Bosons at fillings 1, 3 and 10 of the lowest Landau level, above a metal gate and a contact force

Spinless bosons on the infinite plane are confined to the lowest Landau level, with ν particles per flux quantum. Lengths are in magnetic lengths. A metal plane at distance 3 gives each charge an opposite image. The pair potential is v(r) = 2 × (1/r − 1/√(r² + 36)), with transform v̂(k) = 2 × 2π(1 − exp(−6k))/k. A contact force adds the pseudopotential V₀ = 1. We bound ε, the least interaction energy per particle less the uniform mean field, in this projected model.

Bounds are rounded outwards: lower ones and their terms down, and upper ones (the trial states' energies) up. Gaps and percentages come from the printed numbers.

The guiding centres Rⱼ have a structure factor s = ⟨|Σⱼ exp(ik·Rⱼ)|²⟩/N ≥ 0, averaged over angles and without the mean density's peak. Write x = k² and [f] = ∫s f exp(−x/2) dx. A particle has on average aₘ = 2ν − 2(−1)ᵐ + [Lₘ] ≥ 0 partners of relative angular momentum m, with Laguerre's Lₘ(x). The statistics make aₘ = 0 for odd m. With U = 1 + v̂/(4π), ε = ε₀ + [U]/2, where ε₀ = −½∫U exp(−x/2) dx = −2.091, rounded down. Since s ≥ 0, any W ≤ U has [W] ≤ [U]. A certificate is a W whose moment the constraints bound from below. Interval arithmetic proves each inequality for all x > 0.

ν = 1.
W = −0.248L₁ + 0.034L₃ = −0.214 + 0.146x + 0.102x²/2 − 0.034x³/6 ≤ U

x | 0.5 | 1 | 2 | 4 | 7.4 | 10 | 15
U | 2.394 | 1.998 | 1.707 | 1.500 | 1.368 | 1.316 | 1.258
W | −0.129 | −0.023 | 0.237 | 0.823 | 1.363 | 0.679 | −5.674

So [W] = 0.428 + 0.428ν, and ε ≥ −2.091 + 0.428 = −1.663.

ν = 3. Use the same certificate.

So [W] = 0.428 + 0.428ν, and ε ≥ −2.091 + 0.856 = −1.235.

ν = 10. Use the same certificate.

So [W] = 0.428 + 0.428ν, and ε ≥ −2.091 + 2.354 = 0.263.

From above, a condensate with one vortex in each cell of area 2π has ε = νΣU(G²) exp(−G²/2), over nonzero reciprocal vectors. The triangular lattice's first shells, of six each, have G² = 4π/√3 times 1, 3 and 4, where U = 1.371, 1.214 and 1.186. The table sums all shells, unrounded.

State | ν = 1 | ν = 3 | ν = 10
triangular vortex lattice | 0.22 | 0.66 | 2.19
square vortex lattice | 0.26 | 0.76 | 2.52

Optimized lower bounds follow, first from the pair constraints up to a given m, and last with one group of them left out.

Constraints | ν = 1 | ν = 3 | ν = 10 | Time
s ≥ 0 alone | −2.10 | −2.10 | −2.10 | –
m ≤ 1 | −2.10 | −2.10 | −2.10 | 0.02 s
m ≤ 3 | −1.67 | −1.24 | 0.27 | 0.03 s
m ≤ 5 | −1.61 | −1.18 | 0.34 | 0.05 s
m ≤ 7 | −1.61 | −1.18 | 0.34 | 0.07 s
m ≤ 11 | −1.60 | −1.17 | 0.36 | 0.07 s
m ≤ 15 | −1.60 | −1.17 | 0.36 | 0.1 s
m ≤ 19 | −1.60 | −1.17 | 0.36 | 0.1 s
m ≤ 19 without the statistics' zeros | −2.10 | −2.10 | −2.10 | –
m ≤ 19 without aₘ ≥ 0 | −1.66 | −1.22 | 0.31 | –

With gaps relative to |ε₀|:
At ν = 1, −1.60 ≤ ε ≤ 0.22 (87%).
At ν = 3, −1.17 ≤ ε ≤ 0.66 (88%).
At ν = 10, 0.36 ≤ ε ≤ 2.19 (88%).

The first amplitudes at the relaxations' optima are uncertified, and 0 means under 0.0005.

m | 0 | 2 | 4 | 6
pseudopotential Vₘ | 2.46 | 0.374 | 0.215 | 0.147
ν = 1: aₘ with pair constraints | 0.72 | 7.38 | 0 | 4.36
in the best trial state | 2.32 | 6.13 | 0 | 8.57
ν = 3: aₘ with pair constraints | 5.35 | 19.71 | 0 | 20.59
in the best trial state | 6.96 | 18.39 | 0 | 25.71
ν = 10: aₘ with pair constraints | 21.58 | 62.65 | 0 | 80.25
in the best trial state | 23.19 | 61.31 | 0 | 85.71